Model of an ion on sidebands of two modes with a cross-Kerr term: which of two sectors lies lower

A doublet (σz = ±1, σ₊ = σ₋† = |↑⟩⟨↓|) couples to untruncated oscillators a and b. In units of a's quantum,
H = a†a + b†b + 0.25σz + 0.25a†a b†b + 0.1(a²σ₊ + a†²σ₋) + 1.5(b†σ₊ + bσ₋).
E₁ is the lowest energy among the states that H connects to |0,0,↓⟩ (no quanta in a, none in b), and E₂ the same for |0,1,↓⟩. Enclose E₂ − E₁.

Bounds, which may include a small safety margin, are rounded outwards (lower ones down, upper ones up), and pivots are rounded down. Gaps come from the printed numbers.

First sector. a²σ₊ annihilates |0,0,↓⟩, and b†σ₊ and a†²σ₋ alternately generate |0,0,↓⟩, |0,1,↑⟩, |2,1,↓⟩, |2,2,↑⟩, |4,2,↓⟩, …. In this chain d(n) = ⟨n|H|n⟩ and β(n) = ⟨n−1|H|n⟩², counting sites from 0.
|2j,j,↓⟩: d(2j) = 2j + j − 0.25 + 0.25j(2j) = 0.5j² + 3j − 0.25, β(2j) = 0.01(2j)(2j−1).
|2j,j+1,↑⟩: d(2j+1) = 2j + (j+1) + 0.25 + 0.25(2j)(j+1) = 0.5j² + 3.5j + 1.25, β(2j+1) = 2.25(j+1).
Thus d = −0.25, 1.25, 3.25, 5.25, 7.75, 10.25, 13.25, 16.25, … and β = 0, 2.25, 0.02, 4.5, 0.12, 6.75, 0.3, 9, ….

Second sector. a²σ₊ annihilates |0,1,↓⟩, and b†σ₊ and a†²σ₋ alternately generate |0,1,↓⟩, |0,2,↑⟩, |2,2,↓⟩, |2,3,↑⟩, |4,3,↓⟩, ….
|2j,j+1,↓⟩: d(2j) = 2j + (j+1) − 0.25 + 0.25(2j)(j+1) = 0.5j² + 3.5j + 0.75, β(2j) = 0.01(2j)(2j−1).
|2j,j+2,↑⟩: d(2j+1) = 2j + (j+2) + 0.25 + 0.25(2j)(j+2) = 0.5j² + 4j + 2.25, β(2j+1) = 2.25(j+2).
Thus d = 0.75, 2.25, 4.75, 6.75, 9.75, 12.25, 15.75, 18.75, … and β = 0, 4.5, 0.02, 6.75, 0.12, 9, 0.3, 11.25, ….

In the first sector, ψ = (50, −31, 1) has Σψ² = 3462 and Σdψ² = −625 + 1201.25 + 3.25 = 579.5, and the links subtract 2(1550√2.25 + 31√0.02) ≥ 4658.7, so ⟨H⟩ ≤ (579.5 − 4658.7)/3462 ≤ −1.178. For any weight q > 0, a link can lower the energy by at most qψ(n)² + (β/q)ψ(n−1)², by a completed square. So H ≥ diag R, with R(n) = d(n) − q(n) − β(n+1)/q(n+1) and q(0) = 0. In the second sector, q(2j) = 2(2j) and q(2j+1) = 2(j+2) give
R(2j) = 0.5j² + 3.5j + 0.75 − 2(2j) − 1.125 = 0.5j² − 0.5j − 0.375,
R(2j+1) = 0.5j² + 4j + 2.25 − 2(j+2) − 0.005(2j+1) = 0.5j² + 1.99j − 1.755.
Beyond site 3, R(n) ≥ R(4) = 0.625 ≥ x = −0.753, so there the pivots of H − x, eliminated inwards by p(n) = d(n) − x − β(n+1)/p(n+1), are at least q(n). From q(4) = 8, rounding down:
p(3): 7.503 − 0.12/8 → 7.488
p(2): 5.503 − 6.75/7.488 → 4.601
p(1): 3.003 − 0.02/4.601 → 2.998
p(0): 1.503 − 4.5/2.998 → 0.001
All are positive, so E₂ ≥ −0.753 > −1.178 ≥ E₁.

Conversely, for E₂, ψ = (50, −35, 1) has Σψ² = 3726 and Σdψ² = 1875 + 2756.25 + 4.75 = 4636, and the links subtract 2(1750√4.5 + 35√0.02) ≥ 7434.5, so ⟨H⟩ ≤ (4636 − 7434.5)/3726 ≤ −0.751. For E₁, q(2j) = 1.6(2j) and q(2j+1) = 3(j+1) give
R(2j) = 0.5j² + 3j − 0.25 − 1.6(2j) − 0.75 = 0.5j² − 0.2j − 1,
R(2j+1) = 0.5j² + 3.5j + 1.25 − 3(j+1) − 0.00625(2j+1) = 0.5j² + 0.4875j − 1.75625.
Beyond site 3, R(n) ≥ R(4) = 0.6 ≥ x = −1.18, and from q(4) = 6.4:
p(3): 6.43 − 0.12/6.4 → 6.411
p(2): 4.43 − 4.5/6.411 → 3.728
p(1): 2.43 − 0.02/3.728 → 2.424
p(0): 0.93 − 2.25/2.424 → 0.001
Hence 0.425 ≤ E₂ − E₁ ≤ −0.751 + 1.18 = 0.429.

With more digits, and the two gaps' sum relative to the splitting of about 0.427:
last site kept | E₁ | E₂ | both gaps/splitting | decided | time
1 | [−1.1788, −1.1770] | [−0.7517, −0.7499] | 0.0084 | yes | 6 ms
2 | [−1.17856, −1.17830] | [−0.75153, −0.75121] | 0.0014 | yes | 8 ms
3 | [−1.17853611, −1.17853528] | [−0.75145027, −0.75144969] | 3.3e-6 | yes | 6 ms
So 0.4270850 ≤ E₂ − E₁ ≤ 0.4270865 from the last row, against 1 without the coupling. The last row's upper states have ⟨a†a⟩ ≈ 8.84e-4, ⟨b†b⟩ ≈ 0.277 and ⟨σz⟩ ≈ −0.446, against ⟨a†a⟩ ≈ 7.06e-4, ⟨b†b⟩ ≈ 1.33 and ⟨σz⟩ ≈ −0.333 (uncertified).

With the couplings scaled by λ:
λ | E₂ − E₁
0.25 | [0.919, 0.920]
0.5 | [0.761, 0.762]
0.75 | [0.593, 0.594]
1 | [0.427, 0.428]
1.25 | [0.263, 0.264]
1.5 | [0.103, 0.104]
2 | [−0.215, −0.214]
Both levels are continuous in λ, so they cross between λ = 1.5 and 2.